Temple and Schur bounds for Cr₃V₂ as an open chain of 5

Sites 1, 3, 5 are Cr³⁺ (s = 3/2); sites 2, 4 are V⁴⁺ (s = 1/2). H = Σ J Sᵢ·Sⱼ over 4 bonds (model values, cm⁻¹):
J = 11 on 3–4
J = 10 on 1–2, 4–5
J = 9 on 2–3
Bound E(S), the lowest energy of total spin S, and find the ground state's spin.

Bounds are rounded outwards (lower ones down, upper ones up), and the squared elements w and the terms of Schur's sum are rounded up. Errors and differences come from the printed numbers.

With S(…) summing spins, H is H₀ = 10 S₁·S₂ + 10 S(3,5)·S₄ plus V = 9 S₂·S₃ + S₃·S₄. If S(1,2), S(3,5) and S(3,4,5) have spins a, b and c, H₀ has Kambe's levels ε = 5 a(a+1) − 5 b(b+1) + 5 c(c+1) − 26.25. Piece by piece,
  S₃·S(2,4) ≥ −1×(3/2 + 1) = −2.5
  8 S₂·S₃ ≥ −8×(1/2)×(3/2 + 1) = −10
Pairs in several pieces get their full J: 8 + 1 = 9 on 2–3. So V ≥ −2.5 − 10 = −12.5.

By Weyl, a sector's nth level is at least its nth ε − 12.5; ρ is this bound for n = 2. Its first Kambe state has ⟨H⟩ = η ≥ E, where each bond of V adds J × projection factors × the dot product of the groups it joins. V's squared elements w to other states follow from 6j symbols, and only nonzero ones are listed. Temple gives E ≥ η − Σw/(ρ − η) if η < ρ. The Schur complement gives E ≥ L if L < ρ and Σ w/(ε − 12.5 − L) ≤ η − L.

S = 7/2, 8 multiplets: (a, b, c) = (1, 3, 5/2) at ε = −32.5, (2, 3, 5/2) at −12.5, (2, 2, 3/2) at −7.5, (1, 2, 5/2) at −2.5, …
  η = −32.5 + 9×(−1/4)×(4/7)×(5/2) + 1×(1/2)×(−2) = −257/7, between −36.715 and −36.714, and ρ = −25.
  To (2, 3, 5/2) at −12.5: w = 9²×135/196 < 55.8
  To (2, 2, 3/2) at −7.5: w = 9²×21/80 < 21.27
  To (1, 2, 5/2) at −2.5: w = (9 − 14×1)²×1/448 < 0.05581
  To (1, 3, 7/2) at 2.5: w = 9²×27/3136 < 0.6974
  To (2, 2, 5/2) at 17.5: w = 9²×27/2240 < 0.9764
  To (2, 3, 7/2) at 22.5: w = 9²×45/3136 < 1.163
  Temple: E ≥ −36.715 − 79.96261/11.714 ≥ −43.55.
  Schur: L = −41.23 works, as 55.8/16.23 + 21.27/21.23 + 0.05581/26.23 + 0.6974/31.23 + 0.9764/46.23 + 1.163/51.23 ≤ 3.439 + 1.002 + 0.003 + 0.023 + 0.022 + 0.023 = 4.512 ≤ 4.515.

S = 5/2, 12 multiplets: (a, b, c) = (1, 3, 5/2) at ε = −32.5, (1, 2, 3/2) at −27.5, (2, 3, 5/2) at −12.5, (1, 1, 3/2) at −7.5, …
  η = −32.5 + 9×(−1/4)×(4/7)×(−1) + 1×(1/2)×(−2) = −451/14, between −32.215 and −32.214, and ρ = −40.
  To (1, 2, 3/2) at −27.5: w = 9²×49/800 < 4.962
  To (2, 3, 5/2) at −12.5: w = 9²×32/49 < 52.9
  To (2, 2, 3/2) at −7.5: w = 9²×63/800 < 6.379
  To (1, 2, 5/2) at −2.5: w = (9 + 35×1)²×1/2800 < 0.6915
  To (1, 3, 7/2) at 2.5: w = 9²×5/784 < 0.5166
  To (2, 2, 5/2) at 17.5: w = 9²×2/175 < 0.9258
  To (2, 3, 7/2) at 22.5: w = 9²×27/784 < 2.79
  Temple fails, as η ≥ ρ.
  Schur: L = −40.99 works, as 4.962/0.99 + 52.9/15.99 + 6.379/20.99 + 0.6915/25.99 + 0.5166/30.99 + 0.9258/45.99 + 2.79/50.99 ≤ 5.013 + 3.309 + 0.304 + 0.027 + 0.017 + 0.021 + 0.055 = 8.746 ≤ 8.775.

S = 3/2, 13 multiplets: (a, b, c) = (1, 3, 5/2) at ε = −32.5, (1, 2, 3/2) at −27.5, (1, 1, 1/2) at −22.5, (1, 0, 1/2) at −12.5, …
  η = −32.5 + 9×(−1/4)×(4/7)×(−7/2) + 1×(1/2)×(−2) = −29, and ρ = −40.
  To (1, 2, 3/2) at −27.5: w = 9²×63/1600 < 3.19
  To (2, 3, 5/2) at −12.5: w = 9²×9/28 < 26.04
  To (2, 2, 3/2) at −7.5: w = 9²×21/1600 < 1.064
  To (1, 2, 5/2) at −2.5: w = (9 + 10×1)²×7/1600 < 1.58
  To (2, 2, 5/2) at 17.5: w = 9²×9/1600 < 0.4557
  To (2, 3, 7/2) at 22.5: w = 9²×3/56 < 4.34
  Temple fails, as η ≥ ρ.
  Schur: L = −40.34 works, as 3.19/0.34 + 26.04/15.34 + 1.064/20.34 + 1.58/25.34 + 0.4557/45.34 + 4.34/50.34 ≤ 9.383 + 1.698 + 0.053 + 0.063 + 0.011 + 0.087 = 11.295 ≤ 11.34.

S = 1/2, 8 multiplets: (a, b, c) = (1, 2, 3/2) at ε = −27.5, (1, 1, 1/2) at −22.5, (1, 0, 1/2) at −12.5, (2, 3, 5/2) at −12.5, …
  η = −27.5 + 9×(−1/4)×(3/5)×(−5/2) + 1×(1/2)×(−3/2) = −24.875, and ρ = −35.
  To (1, 1, 1/2) at −22.5: w = 9²×1/24 = 3.375
  To (2, 3, 5/2) at −12.5: w = 9²×63/160 < 31.9
  To (1, 1, 3/2) at −7.5: w = (9 + 6×1)²×1/48 = 4.6875
  To (2, 2, 3/2) at −7.5: w = 9²×27/320 < 6.835
  To (2, 1, 3/2) at 12.5: w = 9²×1/80 = 1.0125
  To (2, 2, 5/2) at 17.5: w = 9²×9/160 < 4.557
  Temple fails, as η ≥ ρ.
  Schur: L = −35.51 works, as 3.375/0.51 + 31.9/10.51 + 4.6875/15.51 + 6.835/15.51 + 1.0125/35.51 + 4.557/40.51 ≤ 6.618 + 3.036 + 0.303 + 0.441 + 0.029 + 0.113 = 10.54 ≤ 10.635.

Diagonalization certifies −39.7149 ≤ E(7/2) ≤ −39.7148. Errors from that upper end, relative to η − E ≈ −36.714 + 39.7148 = 3.0008, with Schur and Ritz keeping the lowest Kambe states exactly:
  Weyl: ≥ −45 (176%)
  Temple: ≥ −43.55 (128%)
  1 state: ≥ −41.23 (50%), ≤ −36.714 (100%)
  2 states: ≥ −40.35 (21%), ≤ −38.85 (29%)
  3 states: ≥ −39.7179 (0.10%), ≤ −39.690 (0.83%)
  5 states: ≥ −39.7192 (0.15%), ≤ −39.697 (0.59%)
  7 states: ≥ −39.7171 (0.077%), ≤ −39.704 (0.36%)
Schur's bound holds at every size, but need not rise with it.
Second-order perturbation theory, −36.714 − 55.8/20 − 21.27/25 − 0.05581/30 − 0.6974/35 − 0.9764/50 − 1.163/55 ≈ −40.42, is too low by 24% of η − E.

For other spins Weyl gives E(9/2) ≥ −25 from (2, 3, 5/2), E(11/2) ≥ 10 from (2, 3, 7/2). That leaves S = 3/2, 5/2 and 7/2 open. With every sector diagonalized, E(7/2) ≤ −39.7148 and any other spin has E ≥ −37.098, so 7/2 is lowest, by at least 2.6168 cm⁻¹.